Ground state of a quantum tree with six Dirichlet ends

The wires are AB, AD, BC, BE, DF, FG, GH, GI, HJ, AO, DO, FO, HO, IO, IO of length 1. On each, the Hamiltonian is −d²/dx². At an end marked O, ψ = 0. At the vertices A to J, ψ is continuous and its outgoing slopes add up to zero. Bound the lowest level λ₁.

Bounds are rounded outwards (lower ones down, upper ones up), and the tabulated energies are rounded up. Gaps come from the printed bounds.

The total length is 15, and cutting AB, BC, BE or HJ would isolate a part from O, so rearrangement onto an interval with one free end gives λ₁ ≥ π²/900 ≥ 0.0109.

The torsion function w solves −w″ = 1. Its vertex values, named after the vertices, obey Σ(own − neighbour's)/ℓ = Σℓ/2, summed over a vertex's wires, of lengths ℓ:

6A − 2B − 2D = 3
−2A + 6B − 2C − 2E = 3
−2B + 2C = 1
−2A + 6D − 2F = 3
−2B + 2E = 1
−2D + 6F − 2G = 3
−2F + 6G − 2H − 2I = 3
−2G + 6H − 2J = 3
−2G + 6I = 3
−2H + 2J = 1

So (A, B, C, D, E, F, G, H, I, J) = (862, 1557, 1696, 612, 1696, 557, 642, 599, 353, 738)/278.

wire | ℓ | w, with x from the first end | maximum | ∫w | ∫w²
AB | 1 | 431/139 + 3x − x²/2 | 5.601 at B | 4.434 | 20.18
AD | 1 | 431/139 − 111x/278 − x²/2 | 3.101 at A | 2.734 | 7.55
BC | 1 | 1557/278 + x − x²/2 | 6.101 at C | 5.934 | 35.24
BE | 1 | 1557/278 + x − x²/2 | 6.101 at E | 5.934 | 35.24
DF | 1 | 306/139 + 42x/139 − x²/2 | 2.247 at x = 42/139 | 2.186 | 4.78
FG | 1 | 557/278 + 112x/139 − x²/2 | 2.328 at x = 112/139 | 2.240 | 5.03
GH | 1 | 321/139 + 48x/139 − x²/2 | 2.369 at x = 48/139 | 2.315 | 5.36
GI | 1 | 321/139 − 75x/139 − x²/2 | 2.309 at G | 1.873 | 3.60
HJ | 1 | 599/278 + x − x²/2 | 2.655 at J | 2.488 | 6.21
AO | 1 | 431/139 − 723x/278 − x²/2 | 3.101 at A | 1.634 | 3.47
DO | 1 | 306/139 − 473x/278 − x²/2 | 2.201 at D | 1.184 | 1.81
FO | 1 | 557/278 − 209x/139 − x²/2 | 2.004 at F | 1.085 | 1.51
HO | 1 | 599/278 − 230x/139 − x²/2 | 2.155 at H | 1.161 | 1.74
IO | 1 | 353/278 − 107x/139 − x²/2 | 1.270 at I | 0.718 | 0.65
IO | 1 | 353/278 − 107x/139 − x²/2 | 1.270 at I | 0.718 | 0.65

For a positive function, the least value of −w″/w is a lower bound (Barta), so λ₁ ≥ 1/max w ≥ 0.1639. As a trial state, w gives λ₁ ≤ ∫w/∫w² ≈ 36.64/133.0, at most 0.2755.

Grounding one more vertex (ψ = 0 there) gives a lowest level of at most λ₂. The new torsion function peaks at 3 for A, 2.580 for B, 2.604 for C, 5 for D, 2.604 for E, 57/10 for F, 77/13 for G, 6.028 for H, 6.055 for I and 6.066 for J. With B grounded it has A = 24/25, C = 1/2, D = 69/50, E = 1/2, F = 42/25, G = 54/25, H = 52/25, I = 61/50, J = 129/50 and peaks at J, so Barta gives λ₂ ≥ 0.387.

With more digits, the energy of w is 36.638/133.01 ≈ 0.27545, and its variance is 15/133.01 − 0.27545² ≈ 0.0369. Temple's bound is 0.27545 − 0.0369/(0.387 − 0.27545), which leaves nothing. Each further step solves −v″ = w and replaces w by v. The table gives its energy and variance, and Temple's bound both with λ₂ ≥ 0.387 and with λ₂ ≥ 0.551, which an exact count of levels proves.

step | upper | variance | lower, with 0.387 | with 0.551 | smaller gap/upper | time so far
1 | 0.2755 | 0.0369 | no bound | 0.1415 | 49% | <1 ms
2 | 0.22397 | 0.003273 | 0.2038 | 0.2139 | 4.5% | 2 ms
3 | 0.2160 | 0.000485 | 0.2131 | 0.2145 | 0.69% | 4 ms
4 | 0.21475 | 7.3×10⁻⁵ | 0.21432 | 0.21453 | 0.10% | 6 ms